Error bounds on the quadrupole moment Θ_zz of triplet NaAs

NaAs has a bond of 2.74 Å, with z pointing from Na to As. Ĥ is the Coulomb Hamiltonian of 6 electrons (38 more are frozen) in 9 orbitals: 10σ² 11σ² 5π² of Hartree–Fock (ROHF) in cc-pVTZ, and the 5 virtual combinations with the largest summed exchange integrals with them. Its rounded integrals define a finite-basis problem, not the continuum one. Energies are in mEh, with totals counted from E(ROHF) = −2396.100 Eh. The spin-averaged Fock levels are 10σ −622 (88% on As), 11σ −238 (87% on As), 5π −91 (96% on As), 12σ 828, 6π 856 and 2δ 897. Percentages are uncertified weights of orbitals on atoms and, below, of vectors in excitations i → a of the ROHF determinant (only the largest are listed).

ψ is the lowest of 852 ³A₂ states (in C₂v), and A is the quadrupole moment Θ_zz, ½Σq(3z² − r²) over all charges q, about the centre of nuclear charge (in ea₀²). Operators are projected on these states. Enclose ⟨A⟩ in ψ from the means E, a and standard deviations σ, Δ of Ĥ, A in trial states φ: configuration interaction truncated by excitation rank. A sharp floor under the second level may be used. Bounds are rounded outwards. Widths are taken from the printed bounds; other table entries, intermediate steps and diagnostics use unrounded values.

As an exception, ratios quoted in the text come from the printed numbers. Bounds on sin θ and the margin after ± are rounded up, and the worst-case cos θ down.

The one-electron matrix of A has the rounded eigenvalues −8.46, −3.5 (×2), −1.83, −0.17 (×2), 0.42, 1.72 (×2), and the nuclei and frozen electrons add 23.37. Filling the unrounded ones from either end with 4 up spins and 2 down spins gives A₋ = −5.9 ≤ A ≤ A₊ = 30.5. Shell by shell, ROHF gives 23.371 (nuclei and frozen electrons) − 2×1.518 (10σ) − 2×5.163 (11σ) + 2×0.292 (5π) ≈ 10.59. The determinant's Δ² = 2×2.33² (5π → 6π) + 2×2.32² (10σ → 12σ) + 2×2.19² (11σ → 12σ) ≈ 5.59², and its σ² = 284² is 19% 10σ → 2δ, 14% 11σ 5π → 6π 2δ and 13% 11σ 5π → 12σ 6π. The second ³A₂ level (64% 11σ → 12σ), rounded down, is β = 659. A verified Cholesky factorization of Ĥ − β plus a rank-one term proves that only ψ lies below it (this step needs the whole matrix, and is not timed below).

Write ψ = φ cos θ + χ sin θ, with χ ⊥ φ. Any admixture of levels above β adds to the spread of φ's energy, so (Temple, Eckart) tan θ ≤ σ/(β − E), which for CIS is 255.1/(659 + 10.9): at worst, sin θ = 0.356 and cos θ = 0.9344. If B ⪰ 0 has mean b in φ, Cauchy–Schwarz gives ⟨B⟩ ≥ ⟨ψ|B|φ⟩²/b ≥ (b cos θ − Δ sin θ)²/b for a positive bracket (Weinhold). Here a = 10.58 and Δ = 5.589. For B = A + 5.9 the bracket is 16.48×0.9344 − 5.589×0.356 = 13.41, so ⟨A⟩ ≥ −5.9 + 13.41²/16.48 ≈ 5.0. For B = 30.5 − A the bracket is 19.92×0.9344 − 5.589×0.356 = 16.62, so ⟨A⟩ ≤ 30.5 − 16.62²/19.92 ≈ 16.7. Without Δ, the bound a ± (A₊ − A₋) sin θ = 10.58 ± 13.0 is 2.2 times as wide.

The same steps for each trial state, with the milliseconds taken to find it, give:
φ | dimension | ms | E | σ | a | Δ | sin θ ≤ | lower | upper
ROHF | 1 | <0.1 | 0.0 | 284 | 10.59 | 5.59 | 0.397 | 4.2 | 17.6
CIS | 15 | 0.3 | −10.9 | 255 | 10.58 | 5.59 | 0.356 | 5.0 | 16.7
CISD | 108 | 0.6 | −47.8 | 55.4 | 10.68 | 5.24 | 0.0782 | 9.7 | 11.7
CISDT | 398 | 9 | −48.6 | 28.6 | 10.68 | 5.24 | 0.0404 | 10.23 | 11.14
CISDTQ | 720 | 35 | −48.8 | 3.28 | 10.681 | 5.23 | 0.00464 | 10.632 | 10.731
CISDTQ5 | 840 | 54 | −48.8 | 0.850 | 10.681 | 5.23 | 0.00121 | 10.668 | 10.694

The ROHF value, 10.5915, is first excluded by CISDTQ, and CISDTQ5 proves that correlation in this space raises ⟨A⟩ by 0.076 to 0.103 ea₀². ⟨A⟩ is positive, as ROHF is the first to prove. The width at CISDTQ5 is 29% of 0.0897, the distance from ROHF's 10.5915 to the uncertified true 10.6812.

Diagonalization (uncertified) gives E₀ = −48.84 and ⟨A⟩ = 10.6812, and locates the slack. For some of the trial states, the table compares the bound on sin θ that an exact E₀ would allow with the true value, and then shows what the error χ is made of and how much it changes ⟨A⟩:
φ | E − E₀ | Eckart's √((E − E₀)/(β − E₀)) | true sin θ | χ | unsigned cosine of χ and (A − a)φ | linear term, sin 2θ ⟨χ, Aφ⟩ | ⟨A⟩ − a
CIS | 38 | 0.24 | 0.15 | 98% doubles | 0.018 | 0.030 | 0.098
CISD | 1.0 | 0.039 | 0.019 | 75% triples | 0.024 | 0.0049 | 0.0062
CISDT | 0.24 | 0.019 | 0.0087 | 98% quadruples | 0.0094 | 0.00086 | 0.0013
CISDTQ | 0.0024 | 0.0019 | 0.00074 | 95% 5-fold excitations | 0.0019 | 1.4×10⁻⁵ | 1.7×10⁻⁵
CISDTQ5 | 0.00013 | 0.00043 | 0.00015 | 99.6% 6-fold excitations | 4.5×10⁻⁵ | −7.2×10⁻⁸ | −7.3×10⁻⁹

At CISD, the bound on sin θ is 4.1 times the truth: it allows for an error only 708 above E₀, while the root-mean-square excitation is 2910. For CISD, (A − a)φ is 96% singles and χ mainly triples, and taking the two as parallel overstates the linear term 42-fold.

With CISDTQ5's sin θ ≤ 0.00121, other observables are bounded too:
observable | range | ROHF | a | Δ | lower | upper
dipole moment μ_z, Σqz over all charges q, about the centre of nuclear charge (in D) | [−26.8, 6.9] | −8.376 | −8.413 | 5.17 | −8.426 | −8.400
Na–As midpoint density, the density of all electrons halfway between those nuclei (in a₀⁻³) | [0.0009, 0.0883] | 0.0386 | 0.03822 | 0.0297 | 0.03815 | 0.03830

Varying Na–As, with new orbitals, CISDTQ5 gives:
Na–As | β − E | σ | sin θ ≤ | range | a | Δ | lower | upper
2.40 Å | 727 | 0.872 | 0.00120 | [−7.1, 26.2] | 7.785 | 4.78 | 7.773 | 7.797
2.74 Å | 708 | 0.850 | 0.00121 | [−5.9, 30.5] | 10.681 | 5.23 | 10.668 | 10.694
3.20 Å | 674 | 0.815 | 0.00121 | [−4.1, 37] | 14.854 | 5.76 | 14.840 | 14.869
3.70 Å | 640 | 0.786 | 0.00123 | [−1.4, 44.9] | 19.809 | 6.22 | 19.793 | 19.825
4.40 Å | 600 | 0.767 | 0.00128 | [3, 57.5] | 27.180 | 6.76 | 27.162 | 27.198

So ⟨A⟩ rises at each step from 2.40 Å to 4.40 Å.